Counting the levels of the arctan-regularized Coulomb potential

In the continuum in three dimensions, H = −½∇² + V(r) in atomic units, with V(r) = −arctan(0.05r)/r. For E = −0.009, −0.013 and −0.02, limit the number N(ℓ) of levels below E with angular momentum ℓ, and the total Σ(2ℓ + 1)N(ℓ).

Limits and their constants are rounded outwards to the digits shown (lower ones down, upper ones up), before being turned into whole counts. The tables' limits and the percentages come from the printed numbers.

In t = ln r, N(ℓ) counts the levels of −d²/dt² − q below −λ², where λ = ℓ + ½ and q = r²(E − V)/0.5. At E = −0.009, q = 2r arctan(0.05r) − 0.018r², which peaks at r ≈ 87 and vanishes at 161. As q ≤ 97.77 ≤ 10.5², only ℓ ≤ 9 can count (Hardy). Each nodal interval needs its own share of ∫q₊^p dt, where q₊ = max(q, 0) (Bargmann for p = 1, otherwise Glaser–Martin–Grosse–Thirring):
∫q₊ dt ≈ 148.98, times 1/2, gives N ≤ 74.49/λ
∫q₊² dt ≈ 10256, times 3/16, gives N ≤ 1923/λ³
∫q₊⁴ dt ≈ 6.9276×10⁷, times 945/8192, gives N ≤ 7992000/λ⁷
∫√q₊ dt ≈ 21.802, times 2/π, gives N ≤ 13.88, as V is monotonic (Calogero–Cohn)
Solvable wells in t, with y ∝ r^b, give both limits. Morse's c + A(2y − y²) has ⌈(√A − √(λ² − c))/|b| − ½⌉ levels. Pöschl and Teller's c + Ay/(1 + y)² has ⌈(√(A + b²/4) − 2√(λ² − c))/b − ½⌉ levels. A negative count means none. Interval arithmetic proves:
(a) Aimed at ℓ = 6, y = r/87 allows q ≥ −42.26 + 140(2y − y²), so N ≥ ⌈11.332 − √(λ² + 42.26)⌉.
(b) Aimed at ℓ = 0, y = (r/93)^(5/4) allows q ≥ −3.42 + 90(2y − y²), so N ≥ ⌈7.089 − 4√(λ² + 3.42)/5⌉.
(c) Aimed at ℓ = 6, y = (r/76)³ allows q ≤ 24.12 + 344y/(1 + y)², so N ≤ ⌈5.703 − 2√(λ² − 24.12)/3⌉ for λ² > 24.12.
(d) Aimed at ℓ = 0, y = r/87 allows q ≤ 100(2y − y²), so N ≤ ⌈9.500 − λ⌉.
The table has the three integral limits that depend on λ, which are to be rounded down, and the lettered ones, which are to be rounded up. Then come the range that all the limits prove, Calogero and Cohn's included, and the true N from a validated node count.
ℓ | p=1 | p=2 | p=4 | (a) | (b) | (c) | (d) | proved | N
0 | 148.98 | 15400 | 1030000000 | 4.81 | 5.55 | none | 9.00 | 6–9 | 7
1 | 49.7 | 570 | 468000 | 4.66 | 5.18 | none | 8.00 | 6–8 | 6
2 | 29.8 | 124 | 13100 | 4.36 | 4.60 | none | 7.00 | 5–7 | 6
3 | 21.3 | 44.9 | 1250 | 3.94 | 3.92 | none | 6.00 | 4–6 | 5
4 | 16.6 | 21.2 | 214 | 3.42 | 3.19 | none | 5.00 | 4–5 | 4
5 | 13.6 | 11.6 | 52.5 | 2.81 | 2.44 | 4.06 | 4.00 | 3–4 | 4
6 | 11.5 | 7.01 | 16.4 | 2.13 | 1.68 | 2.87 | 3.00 | 3 | 3
7 | 9.94 | 4.56 | 5.99 | 1.40 | 0.90 | 1.93 | 2.00 | 2 | 2
8 | 8.77 | 3.14 | 2.50 | 0.63 | 0.12 | 1.08 | 1.00 | 1 | 1
9 | 7.85 | 2.25 | 1.15 | −0.18 | −0.66 | 0.29 | 0.00 | 0 | 0
The total, 256, is bracketed by 6 + 18 + 25 + 28 + 36 + 33 + 39 + 30 + 17 = 232 and 9 + 24 + 35 + 42 + 45 + 44 + 39 + 30 + 17 = 285. For ℓ ≤ 9, Bargmann alone allows 1421, and all the integrals 650. Numerically, as λ rises from ½, N drops at λ ≈ 0.86, 2.58, 4.11, 5.52, 6.84, 8.09 and 9.30. These have Σλ ≈ 37.30 and Σλ³ ≈ 1909, which are 50% and 99% of their Lieb–Thirring limits, 74.49 and 1923.

At E = −0.013, q = 2r arctan(0.05r) − 0.026r², which peaks at r ≈ 60 and vanishes at 107. As q ≤ 56.3 ≤ 8.5², only ℓ ≤ 7 can count. The integrals are about 80.001, 3161.3, 7081500 and 15.567, so N ≤ 40.01/λ, 592.8/λ³, 816900/λ⁷ and 9.92.
(a) Aimed at ℓ = 5, y = (r/60)^(5/4) allows q ≥ −6.92 + 63(2y − y²), so N ≥ ⌈5.849 − 4√(λ² + 6.92)/5⌉.
(b) Aimed at ℓ = 0, y = (r/63)^(3/2) allows q ≥ −0.64 + 55(2y − y²), so N ≥ ⌈4.444 − 2√(λ² + 0.64)/3⌉.
(c) Aimed at ℓ = 5, y = (r/55)³ allows q ≤ 14.88 + 176y/(1 + y)², so N ≤ ⌈3.951 − 2√(λ² − 14.88)/3⌉ for λ² > 14.88.
(d) Aimed at ℓ = 0, y = r/60 allows q ≤ 57(2y − y²), so N ≤ ⌈7.050 − λ⌉.
ℓ | p=1 | p=2 | p=4 | (a) | (b) | (c) | (d) | proved | N
0 | 80.1 | 4750 | 105000000 | 3.70 | 3.81 | none | 6.55 | 4–7 | 5
1 | 26.7 | 176 | 47900 | 3.42 | 3.31 | none | 5.55 | 4–6 | 4
2 | 16.1 | 37.94 | 1340 | 2.94 | 2.69 | none | 4.55 | 3–5 | 4
3 | 11.5 | 13.9 | 127 | 2.34 | 2.05 | none | 3.55 | 3–4 | 3
4 | 8.90 | 6.51 | 21.9 | 1.67 | 1.39 | 2.41 | 2.55 | 2–3 | 2
5 | 7.28 | 3.57 | 5.37 | 0.97 | 0.73 | 1.34 | 1.55 | 1–2 | 2
6 | 6.16 | 2.16 | 1.67 | 0.23 | 0.07 | 0.47 | 0.55 | 1 | 1
7 | 5.34 | 1.41 | 0.62 | −0.51 | −0.59 | −0.33 | −0.45 | 0 | 0
The total, 111, is bracketed by 4 + 12 + 15 + 21 + 18 + 11 + 13 = 94 and 7 + 18 + 25 + 28 + 27 + 22 + 13 = 140.

At E = −0.02, q = 2r arctan(0.05r) − 0.04r², which peaks at r ≈ 37 and vanishes at 63.2. As q ≤ 24.82 ≤ 5.5², only ℓ ≤ 4 can count. The integrals are about 31.993, 551.98, 239250 and 9.5329, so N ≤ 15.997/λ, 103.5/λ³, 27600/λ⁷ and 6.07.
(a) Aimed at ℓ = 3, y = (r/37)^(5/4) allows q ≥ −7.41 + 32(2y − y²), so N ≥ ⌈4.025 − 4√(λ² + 7.41)/5⌉.
(b) Aimed at ℓ = 0, y = (r/39)^(3/2) allows q ≥ −0.93 + 25(2y − y²), so N ≥ ⌈17/6 − 2√(λ² + 0.93)/3⌉.
(c) Aimed at ℓ = 3, y = (r/35)³ allows q ≤ 4.67 + 84y/(1 + y)², so N ≤ ⌈2.596 − 2√(λ² − 4.67)/3⌉ for λ² > 4.67.
(d) Aimed at ℓ = 0, y = (r/30)^(5/2) allows q ≤ 0.2 + 116y/(1 + y)², so N ≤ ⌈3.838 − 4√(λ² − 0.2)/5⌉.
ℓ | p=1 | p=2 | p=4 | (a) | (b) | (c) | (d) | proved | N
0 | 31.994 | 828 | 3540000 | 1.81 | 2.10 | none | 3.66 | 3–4 | 3
1 | 10.7 | 30.7 | 1620 | 1.53 | 1.64 | none | 2.70 | 2–3 | 2
2 | 6.40 | 6.63 | 45.3 | 1.06 | 1.04 | 1.76 | 1.88 | 2 | 2
3 | 4.58 | 2.42 | 4.29 | 0.47 | 0.41 | 0.77 | 1.07 | 1 | 1
4 | 3.56 | 1.14 | 0.74 | −0.19 | −0.24 | −0.03 | 0.26 | 0 | 0
The total, 26, is bracketed by 3 + 6 + 10 + 7 = 26 and 4 + 9 + 10 + 7 = 30.